Gap of a frustration-free condensate with 3 modes

N bosons with annihilators a, b, c have the Hamiltonian H/N, where H = B₁†B₁ + B₂†B₂ + B₃†B₃ and
B₁ = a² − 2ac
B₂ = ab − ac
B₃ = bc − c²
Bound the least nonzero level Δ as N → ∞.

All bounds are rounded outwards (lower ones down, upper ones up). The percentage width comes from the printed bounds.

H is a sum of positive terms hᵢⱼ, one for each pair of particles. On monomials in the creation operators it acts by differentiation, and is an integer matrix. Two particles: H = [[2,0,−2], [0,1,−1], [−4,−1,5]] on a²,ab,ac; H = [[1,−2], [−1,2]] on bc,c²; and H = 0 on any other pair. So a pair term has norm at most 6.829.

Upper bounds. A condensate φ on which every B vanishes has zero energy. Move one boson to an eigenvector of the weighted sum of ∇B∇Bᵀ/|φ|². That state is an eigenstate of H/N up to an error of order 1/√N, so each nonzero eigenvalue x is at least Δ. For example, by amplitudes a:b:c,
0:1:0 has [[1,0,0], [0,0,0], [0,0,1]], x(x − 1)² = 0, so Δ ≤ 1.
0:1:1 has [[4,0,0], [0,1,−1], [0,−1,1]]/2, x(x − 1)(x − 2) = 0, so Δ ≤ 1.
2:1:1 has [[4,0,−8], [0,5,−5], [−8,−5,21]]/6, x(3x² − 15x + 10) = 0, so Δ ≤ (15 − √105)/6 ≤ 0.79218.

Lower bounds. H² sums products of pair terms that coincide (≥ 0), share one particle (T) or are disjoint (R ≥ 0). If T + tR ≥ κH for n particles and some fixed t, averaging over the n-subsets of N particles gives T + tR(n − 3)/(N − 3) ≥ κH(N − 2)/(n − 2). For large N the left side is at most H², so Δ ≥ κ/(n − 2). For n = 3, κ is the least generalized eigenvalue away from the zero mode. On the classes of connected states on which H acts:
a³,a²b,a²c,ab²,abc,ac²: H = [[6,0,−4,0,0,0], [0,4,−2,0,−2,0], [−12,−2,12,0,0,−4], [0,0,0,2,−1,0], [0,−4,0,−2,7,−4], [0,0,−4,0,−2,12]], T = [[48,4,−44,0,0,16], [12,12,−20,0,−8,16], [−132,−20,132,0,10,−68], [0,0,0,2,−3,4], [0,−16,20,−6,28,−58], [48,16,−68,4,−29,94]], 10κ⁵ − 215κ⁴ + 1357κ³ − 2820κ² + 1704κ − 64 = 0, κ = 0.04018
b²c,bc²,c³: H = [[2,−2,0], [−2,4,−6], [0,−2,6]], T = [[2,−6,12], [−6,20,−42], [4,−14,30]], κ² − 6κ + 1 = 0, κ = 3 − 2√2
So Δ ≥ 0.0401.
For n = 4, t = 1, κ is the least generalized eigenvalue away from the zero mode. On the classes of connected states on which H acts:
the 10 states connected to a⁴: κ = 0.3016
b³c,b²c²,bc³,c⁴: H = [[3,−2,0,0], [−3,6,−6,0], [0,−4,9,−12], [0,0,−3,12]], T + R = [[6,−12,12,0], [−18,48,−72,72], [12,−48,114,−216], [0,12,−54,144]], (κ − 6)(κ² − 15κ + 6) = 0, κ = (15 − √201)/2
So Δ ≥ 0.150.

Lower bounds on Δ as n grows. Knabe's version uses only the n-particle gap ε and the pair term's norm, and the other columns are κ/(n − 2):
n | largest matrix | gap ε of H ≥ | Knabe (ε − 6.829)/(n − 2) | t = 0 | t = 1 | t = 100 | seconds
3 | 6 | 1.567 | none | 0.0401 | 0.0401 | 0.0401 | 0.02
4 | 10 | 2.053 | none | 0.0816 | 0.150 | 0.327 | 0.02
5 | 15 | 2.632 | none | 0.111 | 0.239 | 0.467 | 0.02
7 | 28 | 4.044 | none | 0.152 | 0.306 | 0.687 | 0.03
10 | 55 | 6.238 | none | 0.171 | 0.404 | 0.7889 | 0.03
15 | 120 | 10.24 | 0.262 | 0.171 | 0.557 | 0.7907 | 0.08
25 | 325 | 18.56 | 0.510 | 0.171 | 0.735 | 0.79139 | 0.6

So 0.79139 ≤ Δ ≤ 0.79218, a width of 0.10% of the upper bound. A worst state (uncertified) at n = 25, t = 100 has mean composition 65:19:16%, against 67:17:17% (100% in all before rounding) for the best condensate above.